Building the Kantorovich potential of five electrons on 9 sites of a honeycomb lattice

A finite lattice model has five electrons, at most one per site. Along two unit vectors at 60°, the sites are A (1,0), B (2,0), C (0,1), D (2,1), E (3,1), F (0,2), G (1,2), H (1,3), J (0,4):

   A B
  C   D E
   F G
      H
     J

The softened Coulomb pair energy 500/√(r² + 9) is rounded to w = 158, 144, 139, 125, 118, 109, 107 at squared distances r² = 1, 3, 4, 7, 9, 12, 13. The mean occupations are ρ = A 0.7, B 0.9, C 0.8, D 0.4, E 0.2, F 0.3, G 0.2, H 0.7, J 0.8. A plan is a mixture of configurations (lists of occupied sites) with these means, and V is the least mean repulsion of any plan. No quantum state with these occupations has less.

The pair energies are
    B   C   D   E   F   G   H   J
A 158 158 144 125 144 139 118 107
B     144 158 144 139 144 125 109
C         139 118 158 144 125 118
D             158 144 158 144 125
E                 125 144 139 118
F                     158 144 139
G                         158 144
H                             158

Given any potential u on the sites, call a configuration's repulsion minus its sum of u its net energy. If c is the lowest of the 126 net energies, averaging gives V ≥ c + Σ u_i ρ_i. Start from the Fermi–Amaldi potential, 4/5 of Σ_{j≠i} w_ij ρ_j, rounded: u = A 472, B 450, C 462, D 529, E 506, F 543, G 566, H 465, J 418. The lowest is ADEFG, with c = 1439 − 472 − 529 − 506 − 543 − 566 = −1177, so V ≥ −1177 + 2353.8 = 1176.8.

If every lowest configuration has at most k electrons in a set S, but ρ(S) > k, raising u on S by δ gains δ(ρ(S) − k), until a fuller configuration ties. Each step scans many sets for an S with a large gain. It lists the configurations that are lowest, then one that ties with them soonest and its present net energy. A site written twice counts double, and is raised by 2δ.
1. S = ABCDHJ has ρ = 4.3 but gets 2 from ADEFG. ADEFJ has 3 there, at 1329 − 472 − 529 − 506 − 543 − 418 = −1139, so δ = 38. Now u = (510, 488, 500, 567, 506, 543, 566, 503, 456), c = −1253, V ≥ 1264.2.
2. S = BCHJ has ρ = 3.2 but gets at most 1 from ADEFG, ADEFJ. CDEFJ has 2 there, at 1342 − 500 − 567 − 506 − 543 − 456 = −1230, so δ = 23. Now u = (510, 511, 523, 567, 506, 543, 566, 526, 479), c = −1276, V ≥ 1314.8.
3. S = AB has ρ = 1.6 but gets at most 1 from ADEFJ, CDEFJ. ABDGJ has 2 there, at 1386 − 510 − 511 − 567 − 566 − 479 = −1247, so δ = 29. Now u = (539, 540, 523, 567, 506, 543, 566, 526, 479), c = −1305, V ≥ 1332.2.
4. S = BC has ρ = 1.7 but gets at most 1 from ABDGJ, ABDHJ, ADEFJ. BCDGJ has 2 there, at 1383 − 540 − 523 − 567 − 566 − 479 = −1292, so δ = 13. Now u = (539, 553, 536, 567, 506, 543, 566, 526, 479), c = −1318, V ≥ 1341.3.
5. S = ACFGH has ρ = 2.7 but gets 2 from ABDGJ, ABDHJ, BCDGJ. ABCHJ has 3 there, at 1320 − 539 − 553 − 536 − 526 − 479 = −1313, so δ = 5. Now u = (544, 553, 541, 567, 506, 548, 571, 531, 479), c = −1328, V ≥ 1344.8.
6. S = BEF has ρ = 1.4 but gets 1 from ABCHJ, ABDGJ, ABDHJ, BCDGJ. ABDFH has 2 there, at 1418 − 544 − 553 − 567 − 548 − 531 = −1325, so δ = 3. Now u = (544, 556, 541, 567, 509, 551, 571, 531, 479), c = −1331, V ≥ 1346.
7. S = CF has ρ = 1.1 but gets at most 1 from ABCHJ, ABDFH, ABDGJ, ABDHJ, ABEFJ, BCDGJ. BCEFH has 2 there, at 1361 − 556 − 541 − 509 − 551 − 531 = −1327, so δ = 4. Now u = (544, 556, 545, 567, 509, 555, 571, 531, 479), c = −1335, V ≥ 1346.4.
8. S = DEHJ has ρ = 2.1 but gets 2 from ABCHJ, ABDFH, ABEFJ, BCDGJ, BCEFH. ACDEJ has 3 there, at 1310 − 544 − 545 − 567 − 509 − 479 = −1334, so δ = 1. Now u = (544, 556, 545, 568, 510, 555, 571, 532, 480), c = −1337, V ≥ 1346.5.
9. S = ACDEFFGGHHJJ has ρ = 6.1 but gets 6 from ABCHJ, ABDFH, ABEFJ, ACDEJ, BCDGJ, BCEFH. ACEGJ has 7 there, at 1315 − 544 − 545 − 510 − 571 − 480 = −1335, so δ = 2. Now u = (546, 556, 547, 570, 512, 559, 575, 536, 484), c = −1349, V ≥ 1346.7.
10. S = CDFFHJJ has ρ = 4.1 but gets at most 4 from ABCHJ, ABDFH, ABEFJ, ACDEJ, ACEGJ, BCDGJ, BCEFH. ABDFJ has 5 there, at 1367 − 546 − 556 − 570 − 559 − 484 = −1348, so δ = 1. Now u = (546, 556, 548, 571, 512, 561, 575, 537, 486), c = −1353, V ≥ 1346.8.
11. S = ACDEFFGGHHJJ has ρ = 6.1 but gets 6 from ABCHJ, ABDFH, ABDFJ, ABEFJ, ACDEJ, BCDFH, BCDGJ, BCDHJ, BCEFH. ACDHJ has 7 there, at 1336 − 546 − 548 − 571 − 537 − 486 = −1352, so δ = 1. Now u = (547, 556, 549, 572, 513, 563, 577, 539, 488), c = −1359, V ≥ 1346.9.

The lowest configurations can now be mixed into ρ, and such a plan attains the bound:
probability | configuration | repulsion | sum of u
0.4 | ABCHJ | 158 + 158 + 118 + 107 + 144 + 125 + 109 + 125 + 118 + 158 = 1320 | 2679
0.1 | ABDFH | 158 + 144 + 144 + 118 + 158 + 139 + 125 + 144 + 144 + 144 = 1418 | 2777
0.1 | ABEFJ | 158 + 125 + 144 + 107 + 144 + 139 + 109 + 125 + 118 + 139 = 1308 | 2667
0.1 | ACEGJ | 158 + 125 + 139 + 107 + 118 + 144 + 118 + 144 + 118 + 144 = 1315 | 2674
0.1 | BCDFH | 144 + 158 + 139 + 125 + 139 + 158 + 125 + 144 + 144 + 144 = 1420 | 2779
0.1 | BCDGJ | 144 + 158 + 144 + 109 + 139 + 144 + 118 + 158 + 125 + 144 = 1383 | 2742
0.1 | BCDHJ | 144 + 158 + 125 + 109 + 139 + 125 + 118 + 144 + 125 + 158 = 1345 | 2704
Hence V = 0.4·1320 + 0.1·1418 + 0.1·1308 + 0.1·1315 + 0.1·1420 + 0.1·1383 + 0.1·1345 = 1346.9, which is 124.58 below the mean field, Σ_{i<j} w_ij ρ_i ρ_j = 1471.48. Relative to that 124.58, the gap was 137% initially, 12% after step 3, 0.72% after step 6, 0.16% after step 9 and 0.080% after step 10.

Other starting points would have given:
trial potential | u, rounded | lowest | V ≥ | gap
zero | 0, 0, 0, 0, 0, 0, 0, 0, 0 | ACEHJ | 1284 | 50%
the Hartree potential Σ_{j≠i} w_ij ρ_j | 590, 563, 578, 661, 633, 679, 707, 582, 522 | ADEFG | 1112.2 | 188%
the potential of ρ less the one unit of charge nearest the site (its own first) | 543, 547, 546, 567, 512, 568, 581, 534, 491 | ACEGJ | 1333.6 | 11%